Glauber dynamics of a lattice gas on the square lattice with diagonals

Every site of the square lattice with diagonals (each site has 4 axial bonds and 4 diagonal bonds) has a particle (●) or none (○). A configuration's weight has a factor 3/2 per axial bond with both ends occupied, 1/2 per diagonal bond with both ends occupied and 1/5 per particle. At rate 1 each site is redrawn given the rest. Bound the generator's least nonzero decay rate Δ, for all large periodic systems whose sides are multiples of 6 cells.

All bounds and ranges are rounded outwards (lower limits down, upper ones up). The percentage width comes from the printed bounds.

Dobrushin's bound. A one-site difference between two coupled copies heals at rate 1. It spreads to a neighbour no faster than its influence, the total variation by which it changes that neighbour's law. So Δ ≥ 1 − Σ influence. Throughout, outside neighbours are treated as independent, even if shared or adjacent, which only adds cases. A site's law, as one neighbour (the partner) changes, with one row for each value of its odds:
other neighbours | odds ●:○ without the partner | P(●) if the partner is ●, ○ | influence (decimals rounded up)
axial bond (largest only):
axial ●●●, diagonal ●●○○ | 27:160 | 81/401, 27/187 | 0.0577
axial ●●●, diagonal ●○○○ | 27:80 | 81/241, 27/107 | 0.0838
axial ●●●, diagonal ○○○○ | 27:40 | 81/161, 27/67 | 0.1002
axial ●●○, diagonal ●○○○ | 9:40 | 27/107, 9/49 | 360/5243
axial ●●○, diagonal ○○○○ | 9:20 | 27/67, 9/29 | 180/1943
axial ●○○, diagonal ●○○○ | 3:20 | 9/49, 3/23 | 60/1127
axial ●○○, diagonal ○○○○ | 3:10 | 9/29, 3/13 | 30/377
axial ○○○, diagonal ○○○○ | 1:5 | 3/13, 1/6 | 5/78
diagonal bond (largest only):
axial ●●●●, diagonal ●●○ | 81:320 | 81/721, 81/401 | 0.0897
axial ●●●●, diagonal ●○○ | 81:160 | 81/401, 81/241 | 0.1342
axial ●●●●, diagonal ○○○ | 81:80 | 81/241, 81/161 | 0.1671
axial ●●●○, diagonal ●○○ | 27:80 | 27/187, 27/107 | 0.1080
axial ●●●○, diagonal ○○○ | 27:40 | 27/107, 27/67 | 1080/7169
axial ●●○○, diagonal ●○○ | 9:40 | 9/89, 9/49 | 360/4361
axial ●●○○, diagonal ○○○ | 9:20 | 9/49, 9/29 | 180/1421
axial ●○○○, diagonal ○○○ | 3:10 | 3/23, 3/13 | 30/299
With the largest influences rounded up, 1 − (4·0.1002 + 4·0.1671) is about −0.069, so it fails.

Pairs. Minus the generator is a sum H of projectors hₓ = 1 − (conditional average over site x), which commute unless adjacent, so H² ≥ H + Σ{h,h′} over bonds. Also {h,h′} ≥ −c(h + h′), with c the two sites' maximal correlation given the rest. The largest distinct values:
bond | their odds without each other | joint weights | c²
axial | 27:40, 27:40 | [[2187,2160], [2160,3200]] | 0.010024
diagonal | 81:80, 81:80 | [[6561,12960], [12960,12800]] | 0.0279
So the largest c on each bond equals the largest influence, and this gains nothing on Dobrushin.

Clusters. A semidefinite program shares the products in H² among the bonds and the connected sets of k sites, so that each set's Σb{h,h′} + Σah is ≥ 0 for every boundary. Then Δ ≥ 1 − Σa, summed over the sets that contain a site.
k | shapes | boundary cases | Δ ≥ (each a constant) | Δ ≥ (each a depends on the neighbours) | unknowns in the latter | seconds
2 | 2 | 420 | fails (≈ −0.069) | 0.374 | 80 | 0.6
3 | 4 | 15160 | 0.341 | 0.591 | 512 | 80
Without the positive products of non-neighbours, k = 3 gives 0.591.

Upper bound. Δ ≤ ⟨H²⟩/⟨H⟩ for any test function. Take Σεₓuₓ, with u = 1, 0 on ●, ○ and ε having phases in multiples of π/3 whose differences have mean cosine 0 on axial bonds and −1 on diagonal bonds (averaging over the pattern's symmetric images gives every such bond that mean). With dₓ = hₓuₓ, the ratio is 1 + 2Σ_bonds Re(ε*ε′)⟨dd′⟩/Σ_sites |ε|²⟨d²⟩. Each average lies between its extremes over all boundary conditions of a surrounding patch:
patch | ⟨d²⟩ | ⟨dd′⟩ axial | ⟨dd′⟩ diagonal | Δ ≤
14 sites (0.1 s) | 0.091 to 0.152 | −0.0095 to −0.00455 | 0.0057 to 0.0134 | 0.850
20 sites (1 s) | 0.112 to 0.147 | −0.00852 to −0.00515 | 0.0066 to 0.0122 | 0.821
Per cell, the last is 1 + (−4·0.0066)/(0.147). So 0.591 ≤ Δ ≤ 0.821, a width of 28% of the upper bound.